Sums of squares for a spin-½ chain with XYY, XX and Z terms

Each site n ∈ ℤ has a spin ½, with Pauli matrices Xₙ, Yₙ, Zₙ, and

H = Σₙ [XₙYₙ₊₁Yₙ₊₂ − XₙXₙ₊₁ + 2 Zₙ].

Bound the ground-state energy per site, e, by writing H as a constant plus squares.

Bounds are rounded outwards (lower ones down, upper ones up). Gaps come from the printed numbers.

Term by term, e ≥ −4. Anticommuting terms do better, with a term shared among its translates where that helps: (0.5X₁Y₂Y₃ + 0.5X₃Y₄Y₅ − X₃X₄ + 2Z₃)² = 5.5, so e ≥ −√5.5 ≥ −2.346.

A square A†A has a nonnegative mean, and a Pauli string's lies in [−1, 1]. Write ≃ for equality once summed over translates.
A = 12 + 7Z₂ + 3Z₃ − X₁Z₂ − iY₁X₂ − 6X₂X₃ + 3iX₂Y₃ + X₂Z₃ + 2X₁Y₂Y₃ + 3X₂Y₃Y₄ has A†A = 263 − 14X₁ + 6X₂ + 168Z₂ + 6X₃ + 108Z₃ − 12X₁Z₂ + 14Y₁Y₂ − 126X₂X₃ + 24X₂Z₃ − 42Y₂Y₃ + 42Z₂Z₃ − 6Y₁Y₃ + 54X₁Y₂Y₃ + 4X₁Z₂X₃ + 18X₁Z₂Z₃ + 72X₂Y₃Y₄ ≃ 263 − 2X₁ + 276Z₁ − 126X₁X₂ + 12X₁Z₂ − 28Y₁Y₂ + 42Z₁Z₂ − 6Y₁Y₃ + 126X₁Y₂Y₃ + 4X₁Z₂X₃ + 18X₁Z₂Z₃.
B = 12 − X₃ + 11Z₃ + iX₁Y₂ − iY₁X₂ − 3iX₂Y₃ − 3X₃X₄ + 2X₁Y₂Y₃ + 2X₂Y₃Y₄ + 2X₃Y₄Y₅ has B†B = 298 − 24X₃ + 264Z₃ + 6X₄ − 12X₁Z₂ − 2Z₁Z₂ − 66X₂X₃ − 6X₂Z₃ − 72X₃X₄ − 4Y₄Y₅ + 6Y₁Y₃ + 48X₁Y₂Y₃ + 48X₂Y₃Y₄ − 18X₂Z₃X₄ + 12X₂Z₃Z₄ + 48X₃Y₄Y₅ − 4X₁Z₂Y₃Y₄ + 12X₂Z₃Y₄Y₅ ≃ 298 − 18X₁ + 264Z₁ − 138X₁X₂ − 18X₁Z₂ − 4Y₁Y₂ − 2Z₁Z₂ + 6Y₁Y₃ + 144X₁Y₂Y₃ − 18X₁Z₂X₃ + 12X₁Z₂Z₃ + 8X₁Z₂Y₃Y₄.
C = 7 + 8X₂ − 3X₃ + 5Z₃ + 6iX₁Y₂ − 2X₁Z₂ − 5iY₁X₂ − 6X₂X₃ + 3iX₂Y₃ + 7X₂Z₃ + X₁Y₂Y₃ + 4X₂Y₃Y₄ has C†C = 323 + 194X₂ − 96X₃ + 218Z₃ − 118X₁Z₂ − 60Z₁Z₂ − 102X₂X₃ + 196X₂Z₃ + 64Y₃Y₄ − 30Y₁Y₃ + 26X₁Y₂Y₃ + 98X₁Z₂X₃ − 92X₁Z₂Z₃ + 56X₂Y₃Y₄ − 48X₁Z₂Y₃Y₄ ≃ 323 + 98X₁ + 218Z₁ − 102X₁X₂ + 78X₁Z₂ + 64Y₁Y₂ − 60Z₁Z₂ − 30Y₁Y₃ + 82X₁Y₂Y₃ + 98X₁Z₂X₃ − 92X₁Z₂Z₃ − 48X₁Z₂Y₃Y₄.
The summand of H is then ≃ 0.00156 A†A + 0.00505 B†B + 0.00093 C†C − 2.21557 + 0.00288 X₁ + 0.0335 Z₁ − 0.01168 X₁X₂ − 0.00036 X₁Z₂ + 0.00436 Y₁Y₂ + 0.00038 Z₁Z₂ + 0.00696 Y₁Y₃ − 0.00002 X₁Y₂Y₃ − 0.00648 X₁Z₂X₃ − 0.00312 X₁Z₂Z₃ + 0.00424 X₁Z₂Y₃Y₄, so e ≥ −2.28955, after subtracting the sizes of the leftover strings.

Matrix-product states of bond dimension χ give e ≤ −2.205 (χ = 2), −2.21974 (χ = 4) and −2.21976 (χ = 8 to 32). From its unrounded means, the best has ⟨A†A⟩ = 7.0, ⟨B†B⟩ = 1.19 and ⟨C†C⟩ = 12.8. With their weights these contribute 0.0109 + 0.0060 + 0.0119 = 0.0288 to its excess of about 0.0698 over −2.28955, and the leftover strings the rest. The best product state found has −2.00000, which puts the correlation energy at about 0.21976. Gaps to −2.21976 below are fractions of that.

A semidefinite program finds the best squares built from all strings, of limited length, in a window of sites, with leftover terms of H bounded by their size:

most factors | most sites spanned | window | strings | e ≥ | gap | time
1 | 1 | 4 | 13 | −3.141 | 419% | 0.01 s
1 | 1 | 12 | 37 | −3.132 | 415% | 0.02 s
2 | 2 | 4 | 40 | −2.238 | 8.3% | 0.02 s
2 | 2 | 10 | 112 | −2.2256 | 2.7% | 0.3 s
2 | 3 | 6 | 100 | −2.2217 | 0.88% | 0.2 s
3 | 3 | 4 | 112 | −2.2268 | 3.2% | 0.1 s
3 | 3 | 6 | 208 | −2.2210 | 0.56% | 2 s
2 | 3 | 10 | 184 | −2.22072 | 0.44% | 2 s

So −2.22072 ≤ e ≤ −2.21976. The lower bound comes from the row (2, 3, 10), by a separate certificate that is not printed. The row (2, 3, 6) falls from −2.2217 to −2.2232 when the squares may not use XₙYₙ₊₁ anywhere, −2.2230 without Yₙ, −2.2228 without Xₙ, −2.22231 without YₙYₙ₊₁, −2.2222 without XₙXₙ₊₁, −2.2221 without YₙXₙ₊₁, −2.2220 without ZₙXₙ₊₁ and −2.2219 without ZₙYₙ₊₁. Other strings, which it uses no more than these, were not tested.

uncertified mean | best row's optimum | trial state
XₙYₙ₊₁Yₙ₊₂ | −0.180 | −0.177
XₙXₙ₊₁ | 0.292 | 0.292
Zₙ | −0.874 | −0.876
Xₙ | 0.242 | 0.244
XₙZₙ₊₁ | −0.142 | −0.143
YₙYₙ₊₁ | −0.236 | −0.237
ZₙZₙ₊₁ | 0.882 | 0.883
YₙYₙ₊₂ | −0.006 | −0.005
XₙZₙ₊₁Xₙ₊₂ | −0.015 | −0.015